A sum of squares for three coupled anharmonic coordinates

(a) A particle in three dimensions has H = −∇² + V with V = 9x⁴ + 4x²y² − x²z² + 2y²z² + 9z⁴ + x²/4 + 2y² (ħ²/2m = 1). E₀ is its lowest energy. Enclose E₀ between a sum of squares and a Gaussian.
(b) As in (a), with V = 9x⁴ + 4x²y² − 9x²z² + 2y²z² + 9z⁴ + x²/4 + 2y².

Bounds are rounded outwards (lower ones down, upper ones up). Gaps and percentages come from the rounded numbers as printed.

(a) For any real vector field W, H = ΣAᵢ†Aᵢ + U with Aᵢ = ∂ᵢ + Wᵢ and U = V + div W − |W|². So E₀ ≥ min U.

W = (4x/3, 4y/3, 4z/3) has div W = 4 and |W|² = 16x²/9 + 16y²/9 + 16z²/9, so
  U = 9x⁴ + 4x²y² − x²z² + 2y²z² + 9z⁴ − 55x²/36 + 2y²/9 − 16z²/9 + 4
    = 9(x² − z²/18 − 8/81)² + (323/36)(z² − 16/153)² + 4x²y² + 2y²z² + x²/4 + 2y²/9 + 5252/1377
and E₀ ≥ 5252/1377 > 3.81.

W = (2x, 4y/3, 2z) has div W = 16/3 and |W|² = 4x² + 16y²/9 + 4z², so
  U = 9x⁴ + 4x²y² − x²z² + 2y²z² + 9z⁴ − 15x²/4 + 2y²/9 − 4z² + 16/3
    = 9(x² − z²/6 − 5/24)² + (35/4)(z² − 37/140)² + 4x²y² + 2x²z² + 2y²z² + 2y²/9 + 7277/1680
and E₀ ≥ 7277/1680 > 4.33.

Upper bound. Let ψ² be Gaussian with variances (α, β, δ) and mean 0, so that its kinetic energy is 1/(4α) + 1/(4β) + 1/(4δ). Here ⟨V⟩ = 27α² + 4αβ − αδ + 2βδ + 27δ² + α/4 + 2β. With α = 1/6, β = 1/3 and δ = 1/6, E₀ ≤ (3/2 + 3/4 + 3/2) + (3/4 + 2/9 − 1/36 + 1/9 + 3/4 + 1/24 + 2/3) = 451/72 < 6.27.

So 4.33 ≤ E₀ ≤ 6.27, a gap of 32% of the zero-point energy. Numerically (uncertified) E₀ ≈ 6.156. On the same scale the lower bounds 3.81 and 4.33 miss it by 38% and 30%, and the upper by 1.9%.

(b) W = (4x/3, 4y/3, 4z/3) has div W = 4 and |W|² = 16x²/9 + 16y²/9 + 16z²/9, so
  U = 9x⁴ + 4x²y² − 9x²z² + 2y²z² + 9z⁴ − 55x²/36 + 2y²/9 − 16z²/9 + 4
    = 9(x² − z²/2 − 8/81)² + (27/4)(z² − 16/81)² + 4x²y² + 2y²z² + x²/4 + 2y²/9 + 2660/729
and E₀ ≥ 2660/729 > 3.64.

Upper bound. Here ⟨V⟩ = 27α² + 4αβ − 9αδ + 2βδ + 27δ² + α/4 + 2β. With α = 1/6, β = 1/3 and δ = 1/6, E₀ ≤ (3/2 + 3/4 + 3/2) + (3/4 + 2/9 − 1/4 + 1/9 + 3/4 + 1/24 + 2/3) = 145/24 < 6.05.

So 3.64 ≤ E₀ ≤ 6.05, a gap of 41% of the zero-point energy. Numerically (uncertified) E₀ ≈ 5.904. On the same scale the lower bound misses it by 38%, and the upper by 2.5%.